Contact forces on a line: energy bounds for AAB, AAAB, AAAAB and AAAAAB with masses 1 : 1

Particles on a continuous line, at zero total momentum, have H = Σpᵢ²/2mᵢ − Σgᵢⱼ δ(xᵢ − xⱼ), with ħ = 1, masses m_A = 1 and m_B = 1, and couplings g_AA = 0 and g_AB = 1. Like particles are bosons. Bound the bottom E of the spectrum of AAB, AAAB, AAAAB and AAAAAB, and test its stability.

Bounds given as decimals are rounded outwards (lower ones down, upper ones up), and decimal values of ε down. Percentages come from the printed numbers.

Pairs. If the kinetic energy is shared out as Σaᵢⱼpᵢⱼ², with pᵢⱼ conjugate to xᵢ − xⱼ, each attractive pair contributes at least −g²/4a. With μ the reduced mass, the naive a = 1/[2μ(N − 1)], for N particles, drops the pairs' overall motion, and Hall and Post's a = (mᵢ + mⱼ)/(2μΣm) does not. Their optimized version also mixes spectators' momenta into each pᵢⱼ (particles are numbered alphabetically). Percentages are gaps to the best upper bound, relative to its size.
For AAB, the attractive pairs AB get a = 1/2 and E ≥ 2 × (−1/2) = −1 (93%), or a = 2/3 and E ≥ 2 × (−3/8) = −3/4 (44%). With p₁₃ = (p₁ − p₃)/2 − (19/82)p₂, the shares can be a = 0.9325, rounded down, and E ≥ −0.5362 (3.3%).
For AAAB, the attractive pairs AB get a = 1/3 and E ≥ 3 × (−3/4) = −9/4 (183%), or a = 1/2 and E ≥ 3 × (−1/2) = −3/2 (88%). With p₁₄ = (p₁ − p₄)/2 − (99/398)(p₂ + p₃), the shares can be a = 0.8859, rounded down, and E ≥ −0.8466 (6.3%).
For AAAAB, the attractive pairs AB get a = 1/4 and E ≥ 4 × (−1) = −4 (269%), or a = 2/5 and E ≥ 4 × (−5/8) = −5/2 (131%). With p₁₅ = (p₁ − p₅)/2 − (19/72)(p₂ + p₃ + p₄), the shares can be a = 0.8566, rounded down, and E ≥ −1.168 (7.7%).
For AAAAAB, the attractive pairs AB get a = 1/5 and E ≥ 5 × (−5/4) = −25/4 (354%), or a = 1/3 and E ≥ 5 × (−3/4) = −15/4 (173%). With p₁₆ = (p₁ − p₆)/2 − (11/40)(p₂ + p₃ + p₄ + p₅), the shares can be a = 0.8310, rounded down, and E ≥ −1.505 (9.4%).

Orderings. Cut space into the orderings of the particles, and split each contact's g into shares y and y′ for the two orderings that meet there. In one ordering, give the particles numbers u that step up by y from left to right. Completing the squares |∂ᵢΨ + 2mᵢuᵢΨ|², with Σmu shifted to 0, absorbs those shares and leaves the energy ε = −2[Σmu² − (Σmu)²/Σm], so E ≥ min ε. One choice is y = g/2. Another is Barta's, 2mᵢuᵢ = −∂ᵢ ln ψ for ψ = exp(−Σκᵢⱼ|xᵢ − xⱼ|) with κ = μg, and then ε is ψ's local energy. Mirror images are counted together.
For AAB, κ = 0 (AA) and 1/2 (AB).
ordering | ε for y = g/2 | 2mu from ψ | its ε
AAB | −1/3 | −1/2, −1/2, 1 | −3/4
ABA | −1 | −1/2, 0, 1/2 | −1/4
Halving is limited by ABA, where u = (0, 1/2, 1) and E ≥ −2[5/4 − (3/2)²/3] = −1 (93%). Barta's choice is limited by AAB, and gives E ≥ −3/4 (44%).
For AAAB, κ = 0 (AA) and 1/2 (AB).
ordering | ε for y = g/2 | 2mu from ψ | its ε
AAAB | −3/8 | −1/2, −1/2, −1/2, 3/2 | −3/2
AABA | −11/8 | −1/2, −1/2, 1/2, 1/2 | −1/2
Halving is limited by AABA, where u = (0, 0, 1/2, 1) and E ≥ −2[5/4 − (3/2)²/4] = −11/8 (73%). Barta's choice is limited by AAAB, and gives E ≥ −3/2 (88%).
For AAAAB, κ = 0 (AA) and 1/2 (AB).
ordering | ε for y = g/2 | 2mu from ψ | its ε
AAAAB | −2/5 | −1/2, −1/2, −1/2, −1/2, 2 | −5/2
AAABA | −8/5 | −1/2, −1/2, −1/2, 1, 1/2 | −1
AABAA | −2 | −1/2, −1/2, 0, 1/2, 1/2 | −1/2
Halving is limited by AABAA, where u = (0, 0, 1/2, 1, 1) and E ≥ −2[9/4 − (5/2)²/5] = −2 (85%). Barta's choice is limited by AAAAB, and gives E ≥ −5/2 (131%).
For AAAAAB, κ = 0 (AA) and 1/2 (AB).
ordering | ε for y = g/2 | 2mu from ψ | its ε
AAAAAB | −5/12 | −1/2, −1/2, −1/2, −1/2, −1/2, 5/2 | −15/4
AAAABA | −7/4 | −1/2, −1/2, −1/2, −1/2, 3/2, 1/2 | −7/4
AAABAA | −29/12 | −1/2, −1/2, −1/2, 1/2, 1/2, 1/2 | −3/4
Halving is limited by AAABAA, where u = (0, 0, 0, 1/2, 1, 1) and E ≥ −2[9/4 − (5/2)²/6] = −29/12 (76%). Barta's choice is limited by AAAAAB, and gives E ≥ −15/4 (173%).

Best shares. Maximizing min ε, with y + y′ ≥ g at each contact, is a convex problem, whose solution is rounded here. The last column compares its multipliers with the orderings' probabilities in the best one-term trial state, each rounded so that they add up to 1. For AAB:
ordering | y | ε | probability
AAB | 0, 0.634 | −0.5360 | 0.634 / 0.558
ABA | 0.366, 0.366 | −0.5359 | 0.366 / 0.442
So E ≥ −0.5360, and with six decimals in y, E ≥ −0.5359 (3.2%, 0.05 s).
For AAAB:
ordering | y | ε | probability
AAAB | 0, 0, 0.75 | −0.8438 | 0.437 / 0.330
AABA | 0, 0.5, 0.25 | −0.8438 | 0.563 / 0.670
So E ≥ −0.8438 (6.0%, 0.01 s).
For AAAAB:
ordering | y | ε | probability
AAAAB | 0, 0, 0, 0.85 | −1.156 | 0.316 / 0.207
AAABA | 0, 0, 0.62, 0.15 | −1.182 | 0.443 / 0.488
AABAA | 0, 0.38, 0.38, 0 | −1.156 | 0.241 / 0.305
So E ≥ −1.182, and with six decimals in y, E ≥ −1.168 (7.7%, 0.01 s).
For AAAAAB:
ordering | y | ε | probability
AAAAAB | 0, 0, 0, 0, 0.95 | −1.505 | 0.236 / 0.132
AAAABA | 0, 0, 0, 0.72, 0.05 | −1.483 | 0.355 / 0.353
AAABAA | 0, 0, 0.5, 0.28, 0 | −1.520 | 0.409 / 0.515
So E ≥ −1.520, and with six decimals in y, E ≥ −1.503 (9.2%, 0.02 s).

Upper bounds. The state exp(−Σ c × gap between neighbours) is continuous if each rate c depends only on the two groups that the gap separates, and an ordering then has weight Π1/c, as does its mirror image.
For AAB, ψ has c = 1/2 (A|AB) and 1 (B|AA), and the weighted mean of its ε gives E ≤ −1/2. Rates (0.58, 0.92) give −0.5153, and a sum of six such terms gives −0.5193 (0.2 s).
For AAAB, ψ has c = 1/2 (A|AAB), 3/2 (B|AAA) and 1 (AA|AB), and the weighted mean of its ε gives E ≤ −3/4. Rates (0.64, 1.3, 1.1) give −0.7907, and a sum of six such terms gives −0.7961 (0.7 s).
For AAAAB, ψ has c = 1/2 (A|AAAB), 2 (B|AAAA), 1 (AA|AAB) and 3/2 (AB|AAA), and the weighted mean of its ε gives E ≤ −1. Rates (0.68, 1.6, 1.2, 1.5) give −1.074, and a sum of six such terms gives −1.084 (0.7 s).
For AAAAAB, ψ has c = 1/2 (A|AAAAB), 5/2 (B|AAAAA), 1 (AA|AAAB), 2 (AB|AAAA) and 3/2 (AAA|AAB), and the weighted mean of its ε gives E ≤ −5/4. Rates (0.71, 1.9, 1.3, 1.9, 1.7) give −1.364, and a sum of six such terms gives −1.376 (1.3 s).

Result. The same method bounds the fragments, whose energies are the break-up thresholds. For AAB, −0.5359 ≤ E ≤ −0.5193. The thresholds obey E(AB) ≥ −1/4 and E(AA) ≥ 0, so AAB is stable by at least 0.26. For AAAB, −0.8438 ≤ E ≤ −0.7961. The thresholds obey E(AAB) ≥ −0.5359, E(AB) + E(AA) ≥ −0.2500 and E(AAA) ≥ 0, so AAAB is stable by at least 0.26. For AAAAB, −1.168 ≤ E ≤ −1.084. The thresholds obey E(AAAB) ≥ −0.844, E(AAB) + E(AA) ≥ −0.536, E(AAA) + E(AB) ≥ −0.250 and E(AAAA) ≥ 0, so AAAAB is stable by at least 0.24. For AAAAAB, −1.503 ≤ E ≤ −1.376. The thresholds obey E(AAAAB) ≥ −1.168, E(AAAB) + E(AA) ≥ −0.844, E(AAB) + E(AAA) ≥ −0.536 and E(AAAA) + E(AB) ≥ −0.250, and the rest are no lower than the last, so AAAAAB is stable by at least 0.20.